Temple and Schur bounds for Ni₂Cr as a triangle

Site 1 is Cr³⁺ (s = 3/2); sites 2, 3 are Ni²⁺ (s = 1). H = Σ J Sᵢ·Sⱼ over 3 bonds (model values, cm⁻¹):
J = 10 on 1–3
J = 8 on 2–3
J = 7 on 1–2
Bound E(S), the lowest energy of total spin S, and find the ground state's spin.

Bounds are rounded outwards (lower ones down, upper ones up), and the squared elements w and the terms of Schur's sum are rounded up. Errors and differences come from the printed numbers.

With S(…) summing spins, H is H₀ = 10 S₁·S₃ + 7 S(1,3)·S₂ plus V = S₂·S₃. If S(1,3) has spin a, H₀ has Kambe's levels ε = 1.5 a(a+1) + 3.5 S(S+1) − 35.75. Also S₂·S₃ ≥ −1×(1 + 1) = −2.

By Weyl, a sector's nth level is at least its nth ε − 2; ρ is this bound for n = 2. Its first Kambe state has ⟨H⟩ = η ≥ E, where each bond of V adds J × projection factors × the dot product of the groups it joins. V's squared elements w to other states follow from 6j symbols, and only nonzero ones are listed. Temple gives E ≥ η − Σw/(ρ − η) if η < ρ. The Schur complement gives E ≥ L if L < ρ and Σ w/(ε − 2 − L) ≤ η − L.

S = 3/2, 3 multiplets: a = 1/2 at ε = −21.5, 3/2 at −17, 5/2 at −9.5.
  η = −21.5 + 1×(−2/3)×(1/2) = −131/6, between −21.8334 and −21.8333, and ρ = −19.
  To a = 3/2 at −17: w < 1.389
  Temple: E ≥ −21.8334 − 1.389/2.8333 ≥ −22.324.
  Schur: L = −22.26 works, as 1.389/3.26 ≤ 0.4261 ≤ 0.4266.

S = 1/2, 2 multiplets: a = 1/2 at ε = −32, 3/2 at −27.5.
  η = −32 + 1×(−2/3)×(−1) = −94/3, between −31.3334 and −31.3333, and ρ = −29.5.
  To a = 3/2 at −27.5: w < 0.5556
  Temple: E ≥ −31.3334 − 0.5556/1.8333 ≥ −31.637.
  Schur: L = −31.599 works, as 0.5556/2.099 ≤ 0.2647 ≤ 0.2656.

Diagonalization certifies −22.12224 ≤ E(3/2) ≤ −22.12223. Errors from that upper end, relative to η − E ≈ −21.8333 + 22.12223 = 0.28893, with Schur and Ritz keeping the lowest Kambe states exactly:
  Weyl: ≥ −23.5 (477%)
  Temple: ≥ −22.324 (70%)
  1 state: ≥ −22.26 (48%), ≤ −21.8333 (100%)
  2 states: ≥ −22.12240 (0.059%), ≤ −22.1195 (0.94%)
Second-order perturbation theory, −21.8333 − 1.389/4.5 ≈ −22.142, is too low by 6.8% of η − E.

For other spins Weyl gives E(5/2) ≥ −1.5 from a = 3/2, E(7/2) ≥ 30.5 from a = 5/2. So S = 1/2 is lowest, by between −22.12224 + 31.3333 = 9.21106 and −22.12223 + 31.599 = 9.47677 cm⁻¹.